An undecomino in the magnetic field B = 2

· ■ · · · ·
■ ■ ■ ■ ■ ■
■ ■ ■ ■ · ·

These unit squares have the origin at the picture's lower left corner. Bound the lowest eigenvalue λ₁ of the continuum (−i∇ − A)², with curl A = B and hard walls.

Bounds, including that on |A|, are rounded outwards (lower ones down, upper ones up). Percentages come from the printed bounds.

The flux is 2×11/2π = 3.50 quanta. Take A = B(−0.7y + 1, 0.3x − 0.7).

hull corner | A/B | squared
(6, 1) | (0.3, 1.1) | 1.3
(6, 2) | (−0.4, 1.1) | 1.37
(2, 3) | (−1.1, −0.1) | 1.22
(1, 3) | (−1.1, −0.4) | 1.37
(0, 2) | (−0.4, −0.7) | 0.65
(0, 0) | (1, −0.7) | 1.49
(4, 0) | (1, 0.5) | 1.25

So |A| ≤ 1.23B, and by the triangle inequality no √λₙ moves faster than 1.23 per unit of B. If the bound so carried for level n exceeds Ritz value n − 1, Lehmann–Goerisch restores tight lower bounds below n. Each step thus spends at least one level. At B = 0, where Lehmann–Goerisch starts the chain from Liu's bound on a higher level, 2.8719 ≤ λ₁ ≤ 2.8722. Each row carries one bound to the next field, checks it against the Ritz value below it, and encloses λ₁ there.

at the old B | new B | carried bound | Ritz | λ₁
λ₂₆ ≥ 40.50 | 0.02 | (√40.50 − 0.0246)² ≥ 40.18 | λ₂₅ ≤ 39.57 | 2.871 to 2.873
λ₂₅ ≥ 38.96 | 0.04 | (√38.96 − 0.0246)² ≥ 38.65 | λ₂₄ ≤ 37.86 | 2.872 to 2.873
λ₂₄ ≥ 37.45 | 0.08 | (√37.45 − 0.0492)² ≥ 36.85 | λ₂₃ ≤ 36.02 | 2.872 to 2.873
λ₂₃ ≥ 35.76 | 0.16 | (√35.76 − 0.0984)² ≥ 34.59 | λ₂₂ ≤ 34.12 | 2.874 to 2.875
λ₂₂ ≥ 33.80 | 0.2 | (√33.80 − 0.0492)² ≥ 33.23 | λ₂₁ ≤ 32.49 | 2.876 to 2.877
λ₂₀ ≥ 31.53 | 0.3 | (√31.53 − 0.123)² ≥ 30.16 | λ₁₉ ≤ 29.90 | 2.881 to 2.883
λ₁₉ ≥ 29.68 | 0.44 | (√29.68 − 0.1722)² ≥ 27.83 | λ₁₈ ≤ 27.63 | 2.893 to 2.894
λ₁₇ ≥ 26.69 | 0.56 | (√26.69 − 0.1476)² ≥ 25.18 | λ₁₆ ≤ 24.89 | 2.906 to 2.907
λ₁₆ ≥ 24.77 | 0.6 | (√24.77 − 0.0492)² ≥ 24.28 | λ₁₅ ≤ 24.07 | 2.911 to 2.912
λ₁₅ ≥ 23.84 | 0.7 | (√23.84 − 0.123)² ≥ 22.65 | λ₁₄ ≤ 22.48 | 2.925 to 2.926
λ₁₃ ≥ 22.01 | 0.84 | (√22.01 − 0.1722)² ≥ 20.42 | λ₁₂ ≤ 20.18 | 2.949 to 2.950
λ₁₂ ≥ 20.16 | 1.04 | (√20.16 − 0.246)² ≥ 18.01 | λ₁₁ ≤ 17.79 | 2.990 to 2.991
λ₁₁ ≥ 17.76 | 1.16 | (√17.76 − 0.1476)² ≥ 16.53 | λ₁₀ ≤ 16.46 | 3.018 to 3.019
λ₁₀ ≥ 16.34 | 1.28 | (√16.34 − 0.1476)² ≥ 15.16 | λ₉ ≤ 15.03 | 3.050 to 3.051
λ₉ ≥ 14.95 | 1.34 | (√14.95 − 0.0738)² ≥ 14.38 | λ₈ ≤ 14.30 | 3.067 to 3.068
λ₈ ≥ 14.18 | 1.5 | (√14.18 − 0.1968)² ≥ 12.73 | λ₇ ≤ 12.56 | 3.116 to 3.117
λ₇ ≥ 12.52 | 1.6 | (√12.52 − 0.123)² ≥ 11.66 | λ₆ ≤ 11.56 | 3.149 to 3.150
λ₆ ≥ 11.51 | 1.68 | (√11.51 − 0.0984)² ≥ 10.85 | λ₅ ≤ 10.71 | 3.177 to 3.178
λ₅ ≥ 10.65 | 1.8 | (√10.65 − 0.1476)² ≥ 9.708 | λ₄ ≤ 9.487 | 3.221 to 3.222
λ₄ ≥ 9.441 | 2 | (√9.441 − 0.246)² ≥ 7.989 | λ₃ ≤ 7.023 | 3.30153 to 3.30187

After 20 steps with 1376 quintic functions (5.7 s), 3.30153 ≤ λ₁ ≤ 3.30187, a width of 0.079% of the magnetic shift, which is about 3.30187 − 2.8719 = 0.42997. Also 4.759 ≤ λ₂ ≤ 4.761 and 7.017 ≤ λ₃ ≤ 7.023. The Landau bound λ₁ ≥ B reaches 61% of λ₁, and the diamagnetic bound, which is the field-free 2.8719, reaches 87%. Uncertified, the field-free state has the position covariance C ≈ [0.523, −0.015; −0.015, 0.151], so its shift B² det C/tr C ≈ 0.467 in the best linear gauge is 1.09 times the true one.